Temple and Lehmann bounds for a sum of two powers in the s wave

In the continuum in three dimensions, H = −∇² + V(r) (ħ = 1, mass ½), with V(r) = r^(3/2) + 4r. Bound the lowest level E with ℓ = 0, using N-term polynomials in r times r e^(−1.5r) or in r² times r e^(−0.8r²) as reduced radial functions. Errors are relative to the kinetic energy.

Bounds are rounded outwards (lower ones down, upper ones up), and Temple's parameter ρ is rounded down. Errors and the gap come from the printed numbers.

Temple's bound, E ≥ ⟨H⟩ − σ²/(ρ − ⟨H⟩) with σ² = ⟨H²⟩ − ⟨H⟩², follows from (H − E)(H − ρ) ≥ 0. It needs a ρ above ⟨H⟩ and no higher than the rest of this sector's spectrum. Interval arithmetic shows V ≥ 20.675 − 0.00878275/sinh²(0.43r) − 19.11540576 sech²(0.43r). That Pöschl–Teller potential, a constant plus α²s(s − 1)/sinh²(αr) − α²b(b + 1) sech²(αr) with α = 0.43, s = 0.95 and b = 9.68, adds −α²(b − s − 2n)² to that constant for n nodes. It therefore has its second level at 20.675 − (0.43·6.73)² ≈ 12.300, so take ρ = 12.3. For reference, node counting gives 6.8514138 < E < 6.8514139, with a kinetic energy near 2.43. The tables give the N-term Ritz upper bound, that state's variance and Temple bound, and Lehmann's lower bound. Brackets give errors from the middle of the node count's interval.

For u = r e^(−1.5r), Hu/u = 3/r − 2.25 + 4r + r^(3/2). ⟨1/r⟩ = 3/2 = 1.5, ⟨r⟩ = 1 and ⟨r^(3/2)⟩ = 35√3 √π/96 ≈ 1.11926, so ⟨H⟩ ≈ 7.36926. The square is 9/r² − 13.5/r + 29.0625 + 6√r − 18r − 4.5r^(3/2) + 16r² + 8r^(5/2) + r³, so ⟨H²⟩ ≈ 40.5000 − 20.2500 + 29.0625 + 5.7562 − 18.0000 − 5.0367 + 21.3333 + 13.4312 + 2.2222 ≈ 69.019 and σ² ≈ 14.713. Temple subtracts 14.713/4.9307 ≈ 2.984.
With u normalized and ru added, the matrices of 1, H and H² are S ≈ [[1, 1], [1, 1.33333]], H ≈ [[7.36926, 7.76223], [7.76223, 12.9669]] and G ≈ [[69.0187, 60.7859], [60.7859, 151.402]]. From the unrounded entries, Ritz's equation is λ² − 21.8043λ + 105.912 ≈ 0. Lehmann's bound, the best Temple bound in the span, is the root below ρ of det(G − ρH − λ(H − ρS)), here λ² − 54.7835λ + 280.722 ≈ 0.
N | Ritz | its σ² | its Temple bound | Lehmann
1 | 7.37 (21%) | 14.7 | 4.38 (102%) | 4.38 (102%)
2 | 7.31 (19%) | 20.42 | 3.21 (150%) | 5.72 (47%)
3 | 7.043 (7.9%) | 5.04 | 6.08 (32%) | 6.72 (5.4%)
4 | 6.881 (1.2%) | 0.797 | 6.73 (5.0%) | 6.809 (1.7%)
6 | 6.862 (0.44%) | 1.07 | 6.66 (7.9%) | 6.834 (0.72%)
8 | 6.85211 (0.029%) | 0.0280 | 6.8469 (0.19%) | 6.8495 (0.079%)
At N = 8 (90 ms), the Ritz state's innermost 1% of probability carries 7% of σ², and its outermost 1% carries 78%.

For u = r e^(−0.8r²), Hu/u = 4.8 + 4r + r^(3/2) − 2.56r². ⟨r⟩ = √10/(2√π) ≈ 0.892062, ⟨r^(3/2)⟩ ≈ 0.898662 and ⟨r²⟩ = 15/16 = 0.9375, so ⟨H⟩ ≈ 6.86691. The square is 23.04 + 38.4r + 9.6r^(3/2) − 8.576r² + 8r^(5/2) − 19.48r³ − 5.12r^(7/2) + 6.5536r⁴, so ⟨H²⟩ ≈ 23.0400 + 34.2552 + 8.6272 − 8.0400 + 8.0682 − 21.7217 − 6.4704 + 9.6000 ≈ 47.3585 and σ² ≈ 0.2040. Temple subtracts 0.2040/5.433 ≈ 0.03755.
Adding r²u gives S ≈ [[1, 0.9375], [0.9375, 1.46484]], H ≈ [[6.86691, 6.47405], [6.47405, 13.5082]] and G ≈ [[47.3585, 45.217], [45.217, 137.247]]. From the unrounded entries, Ritz's equation is λ² − 19.50427λ + 86.77738 ≈ 0. Lehmann's is λ² − 22.0575λ + 104.013 ≈ 0.
N | Ritz | its σ² | its Temple bound | Lehmann
1 | 6.867 (0.64%) | 0.204 | 6.829 (0.92%) | 6.829 (0.92%)
2 | 6.8666 (0.62%) | 0.199 | 6.829 (0.92%) | 6.831 (0.84%)
3 | 6.853191 (0.073%) | 0.04354 | 6.8451 (0.26%) | 6.8465 (0.20%)
4 | 6.85228 (0.036%) | 0.0259 | 6.8475 (0.16%) | 6.8476 (0.16%)
6 | 6.851585 (0.0070%) | 0.00811 | 6.8500 (0.058%) | 6.8501 (0.054%)
8 | 6.851470 (0.0023%) | 0.00363 | 6.85080 (0.025%) | 6.85081 (0.025%)
At N = 8 (0.1 s), the Ritz state's innermost 1% of probability carries 38% of σ², and its outermost 1% carries 9%. The node count's ρ = 12.48 would take Lehmann's bound to 6.85094 (0.020%).

With ρ = 12.3, the tables give at best 6.85081 ≤ E ≤ 6.851470, a gap of 0.027%.